Relaxation rate of a facilitated spin chain with a softened constraint

In equilibrium the sites of an infinite chain independently hold 0 or 1, with probabilities 1/4 and 3/4. Site i is redrawn at rate 1 if at least one of the sets {i + 1} and {i − 1, i + 3} holds only 1's, and at rate 1/10 otherwise. Bound the generator's gap Δ.

All bounds are rounded outwards (lower ones down, upper ones up). The percentage width comes from the printed bounds, as does the percentage after “at least”, which is rounded down.

Minus the generator is H = Σhᵢ, where hᵢ = g(1 − average over site i), and the rate g depends on the context, which is written with a dot for that site. Comparison with independent sites gives Δ ≥ 1/10.

On 2 free sites (in parentheses) between fixed ones, the slowest blocks of H are
0(00,01,10,11)000 (and 2 more with this spectrum): [[6,−3,−3,0], [−1,31,0,−30], [−1,0,4,−3], [0,−10,−1,11]]/40, characteristic polynomial x(10x − 1)(400x² − 480x + 71), eigenvalues 0, 1/10, (12 − √73)/20, (12 + √73)/20
0(00,01,10,11)001 (and 2 more with this spectrum): [[6,−3,−3,0], [−1,31,0,−30], [−1,0,31,−30], [0,−10,−10,20]]/40, characteristic polynomial x(40x − 31)(40x² − 57x + 8), eigenvalues 0, (57 − √1969)/80, 31/40, (57 + √1969)/80
0(00,01,10,11)100 (and 6 more with this spectrum): [[33,−30,−3,0], [−10,40,0,−30], [−1,0,31,−30], [0,−10,−10,20]]/40, characteristic polynomial x(x − 1)(40x² − 84x + 35), eigenvalues 0, (21 − √91)/20, 1, (21 + √91)/20
1(00,01,10,11)010: [[33,−3,−30,0], [−1,31,0,−30], [−10,0,13,−3], [0,−10,−1,11]]/40, eigenvalues 0, 1/10, 1, 11/10

On 3 free sites, the slowest blocks of H are
0(000,001,010,011,100,101,110,111)000 (and 1 more with this spectrum): [[9,−3,−3,0,−3,0,0,0], [−1,34,0,−30,0,−3,0,0], [−1,0,34,−3,0,0,−30,0], [0,−10,−1,41,0,0,0,−30], [−1,0,0,0,7,−3,−3,0], [0,−1,0,0,−1,32,0,−30], [0,0,−10,0,−1,0,14,−3], [0,0,0,−10,0,−10,−1,21]]/40, characteristic polynomial x(10x − 1)(10x − 11)(400x² − 480x + 71)(8000x³ − 19200x² + 11680x − 1821), eigenvalues 0, 1/10, (12 − √73)/20, 0.243, 0.601, …
0(000,001,010,011,100,101,110,111)010 (and 1 more with this spectrum): [[9,−3,−3,0,−3,0,0,0], [−1,34,0,−30,0,−3,0,0], [−1,0,34,−3,0,0,−30,0], [0,−10,−1,41,0,0,0,−30], [−1,0,0,0,34,−3,−30,0], [0,−1,0,0,−1,32,0,−30], [0,0,−10,0,−10,0,23,−3], [0,0,0,−10,0,−10,−1,21]]/40, eigenvalues 0, 1/10, 0.229, 0.598, 0.847, …

Upper bounds. A test function Σₓe^(ikx)uₓ gives Δ ≤ f/S, its Dirichlet form over its variance, per site. Below, [w] is 1 where the string w occurs and 0 elsewhere. For u = [0000] at k = 0, f sums probability × rate × |change|² over one direction of each move that contributes: 000(1→0)000 3/16384 × 1/40 × 16; 000(1→0)001 9/16384 × 1/40 × 9; 000(1→0)01 9/4096 × 1/40 × 4; 000(1→0)1 9/1024 × 1/4 × 1; 100(1→0)000 9/16384 × 1/40 × 9; 100(1→0)001 27/16384 × 1/40 × 4; 100(1→0)01 27/4096 × 1/40 × 1; 10(1→0)000 9/4096 × 1/40 × 4; 10(1→0)001 27/4096 × 1/40 × 1; 1(1→0)000 9/1024 × 1/40 × 1. S is the Fourier sum of the covariances at all distances, and both come from unrounded values. The best few distinct bounds from each length of string, with k the best multiple of π/2 or π/3 for each u:
u | mean | covariance at distance 0, 1, … | k | S | f | Δ ≤
[0] | 1/4 | 3/16 | 0 | 3/16 | 1731/10240 | 577/640
[00] | 1/16 | 15/256, 3/256 | 0 | 21/256 | 687/10240 | 229/280
[10] | 3/16 | 39/256, −9/256 | π | 57/256 | 69/320 | 92/95
[000] | 1/64 | 63/4096, 15/4096, 3/4096 | 0 | 99/4096 | 153/8192 | 17/22
[101] | 9/64 | 495/4096, −81/4096, 27/4096 | π | 711/4096 | 6363/40960 | 707/790
[0000] | 1/256 | 255/65536, 63/65536, 15/65536, 3/65536 | 0 | 417/65536 | 1203/327680 | 401/695
[00000] | 1/1024 | 0.000976, 0.000243, 0.0000601, 0.0000143, … | 0 | 0.001616 | 0.001040 | 0.644
[000000] | 1/4096 | 0.000244, 0.0000610, 0.0000152, 3.76×10⁻⁶, … | 0 | 0.0004061 | 0.0002904 | 0.716
Optimizing u on 2, 3, 7, 9 sites (2, 4, 64, 256 parameters, 0.7 s) gives Δ ≤ 0.781, 0.659, 0.4854, 0.4852 at k = 0.

Lower bounds. Let εₘ be the least nonzero level of m consecutive terms with the worst fixed boundary. Terms more than 3 apart commute, so their products are ≥ 0, and ‖h‖ ≤ 1. Squaring the block and adding its translates, as Knabe did, then gives Δ ≥ (mεₘ − 3²)/(m − 3), which no length below makes positive. More flexibly, a semidefinite program makes Σᵢⱼhᵢhⱼ/(m − |i − j|) − γΣhᵢ/m + Y⊗1 − 1⊗Y ≥ 0 on the block, where Y acts on the excited states of m − 1 terms, within each class of strings that they connect. Over all translates Y cancels and only distant products are missing, so H² ≥ γH and Δ ≥ γ.
m | largest matrix | εₘ ≥ | that boundary | unknowns in Y | γ | seconds
4 | 16 | 1/10 | 0…000 | 448 | 0.447 | 0.2
5 | 32 | 1/10 | 0…000 | 1920 | 0.4793 | 3
6 | 64 | 1/10 | 0…000 | – | not run | 0.06
7 | 128 | 0.099999 | 0…000 | – | not run | 0.2
8 | 256 | 0.099999 | 0…000 | – | not run | 1

What mattered at m = 5. Each version of that inequality is limited by a worst block state (uncertified), whose products at distance 0, 1, … add up to about the best γ, in units of its energy. With Y = 0 it has ≈0, ≈0, ≈0, ≈0, 100% of its energy on successive terms (averaged over degenerate states), whereas Y forces equal shares.
version | % of its energy in the leading contexts | products by distance | γ
Y = 0 | 1·000: 37, 1·010: 37, 0·000: 13, 0·010: 13 | 0.1000, ≈0, ≈0, ≈0, ≈0 | 0.0999
no products beyond distance 3 | 0·000: 34, 0·111: 23, 0·001: 11, 0·110: 8, the rest: 24 | 0.477, −0.191, 0.109, 0.054 | 0.449
full | 0·111: 29, 0·000: 20, 0·001: 12, 0·110: 9, the rest: 30 | 0.582, −0.237, 0.109, 0.007, 0.019 | 0.4793

So 0.4793 ≤ Δ ≤ 0.4852, a width of 1.2% of the upper bound. The level ε₈ ≤ 0.100001, with ≈0, ≈0, ≈0, ≈0, ≈0, ≈0, ≈0, 100% of its energy on successive terms (averaged over its degenerate states), lies at least 79% below Δ: the ends put it inside the bulk gap.